Heisenberg network of five spins with a uniform cavity mode

With Pauli matrices X, Y, Z, and no cut-off on the quanta, whose energy is the unit,
H = h + a†a + gV(a + a†), g = 0.4,
h = 0.5(X₁ + X₂ + X₃ + X₄ + X₅) + 0.5(X₁X₂ + Y₁Y₂ + Z₁Z₂ + X₁X₅ + Y₁Y₅ + Z₁Z₅ + X₂X₃ + Y₂Y₃ + Z₂Z₃ + X₂X₄ + Y₂Y₄ + Z₂Z₄ + X₂X₅ + Y₂Y₅ + Z₂Z₅ + X₃X₄ + Y₃Y₄ + Z₃Z₄ + X₃X₅ + Y₃Y₅ + Z₃Z₅ + X₄X₅ + Y₄Y₅ + Z₄Z₅),
V = Z₁ + Z₂ + Z₃ + Z₄ + Z₅.
Enclose the lowest energy E.

Bounds, which may include a small safety margin, are rounded outwards (lower ones down, upper ones up). Gaps come from the printed numbers.

h has the lowest level −4.500. With |A|² = A†A, dropping |a + gV|² leaves h − 0.16V² ≥ −4.660, where
V² = 5 + 2(Z₁Z₂ + Z₁Z₃ + Z₁Z₄ + Z₁Z₅ + Z₂Z₃ + Z₂Z₄ + Z₂Z₅ + Z₃Z₄ + Z₃Z₅ + Z₄Z₅).
The bound ignores the commutators
C = [h, V] = −i(Y₁ + Y₂ + Y₃ + Y₄ + Y₅),
D = [V, C] = −2(X₁ + X₂ + X₃ + X₄ + X₅),
C†C = 5 + 2(Y₁Y₂ + Y₁Y₃ + Y₁Y₄ + Y₁Y₅ + Y₂Y₃ + Y₂Y₄ + Y₂Y₅ + Y₃Y₄ + Y₃Y₅ + Y₄Y₅).

Eigenstates have ⟨[H, Va]⟩ = ⟨(C − V)a − gV²⟩ = 0. Adding cg times this and its adjoint turns the square into |a + g(1 − c)V − gcC|², and leaves h − g²[(1 + c²)V² − c(1 − c)D + c²C†C]. Its lowest level, a lower bound on E for any c, is at least −4.627 at c = 0.15, −4.622 at 0.2, −4.621 at 0.25, −4.622 at 0.3 and −4.635 at 0.4 (near the best of eleven values tried, 8 ms in all). For c = 0.25 the operator is
h − 0.17V² + 0.03D − 0.01C†C = −0.9 + 0.44(X₁ + X₂ + X₃ + X₄ + X₅) + 0.5(X₁X₂ + X₁X₅ + X₂X₃ + X₂X₄ + X₂X₅ + X₃X₄ + X₃X₅ + X₄X₅) + 0.48(Y₁Y₂ + Y₁Y₅ + Y₂Y₃ + Y₂Y₄ + Y₂Y₅ + Y₃Y₄ + Y₃Y₅ + Y₄Y₅) + 0.16(Z₁Z₂ + Z₁Z₅ + Z₂Z₃ + Z₂Z₄ + Z₂Z₅ + Z₃Z₄ + Z₃Z₅ + Z₄Z₅) − 0.02(Y₁Y₃ + Y₁Y₄) − 0.34(Z₁Z₃ + Z₁Z₄).

The adiabatic bound works with the coordinate q = (a + a†)/2 instead. The zero-point energy of an oscillator of frequency κ gives a†a ≥ (1 − κ²)q² − (1 − κ)/2, and what is left can be minimized at each q. The lowest level of h + 0.8qV is concave in q, so it lies above its chords, and its slope is at most 4 in size. At q = 0, ±0.4, …, ±2.4 it is at least −4.501, −4.594, −4.813, −5.083, −5.375, −6.029, −6.953. With κ = 0.65 the worst piece is −4.501 − 0.2325q + 0.5775q² − 0.175, at q ≈ 0.201, so E ≥ −4.700. A finer and wider grid gives −4.664 at κ = 0.7, and a coherent state at q = 0 gives E ≤ −4.499.

Ritz gives −4.5770 with 1 quantum, −4.58293 with 2 and −4.5833267 with 4. From below, E ≥ x if every 32×32 pivot Fₙ = h + n − x − (n + 1)g²VFₙ₊₁⁻¹V is positive, where a completed square shows Fₙ ≥ n/2 for large n. With that and Ritz at 25 quanta, E is in [−4.5833274, −4.5833273] (30 ms). Relative to the shift from h's level (≈ 0.0833) the gaps are 92% (square), 45% (commutator) and 97% (adiabatic).

uncertified means | h | V² | D | C†C
lowest level at c = 0 | −4.50 | 1.00 | 2.00 | 1.00
at c = 0.25 | −4.50 | 1.00 | 2.00 | 1.00
Ritz state, with ⟨a†a⟩ ≈ 0.049 | −4.46 | 1.00 | 1.83 | 1.00

As g varies, with the lower bounds on the left:
g | square | commutator (c) | adiabatic (κ) | E | coherent state
0.1 | −4.510 | −4.508 (0.25) | −4.511 (0.98) | [−4.506, −4.505] | −4.499
0.2 | −4.540 | −4.531 (0.25) | −4.541 (0.92) | [−4.521, −4.520] | −4.499
0.3 | −4.590 | −4.568 (0.25) | −4.593 (0.85) | [−4.547, −4.546] | −4.499
0.4 | −4.660 | −4.621 (0.25) | −4.664 (0.7) | [−4.584, −4.583] | −4.499
0.6 | −5.220 | −5.211 (0.03) | −5.671 (0.05) | [−5.179, −5.178] | −5.172
0.8 | −12.123 | −12.118 (0.02) | −12.598 (0) | [−12.100, −12.099] | −12.097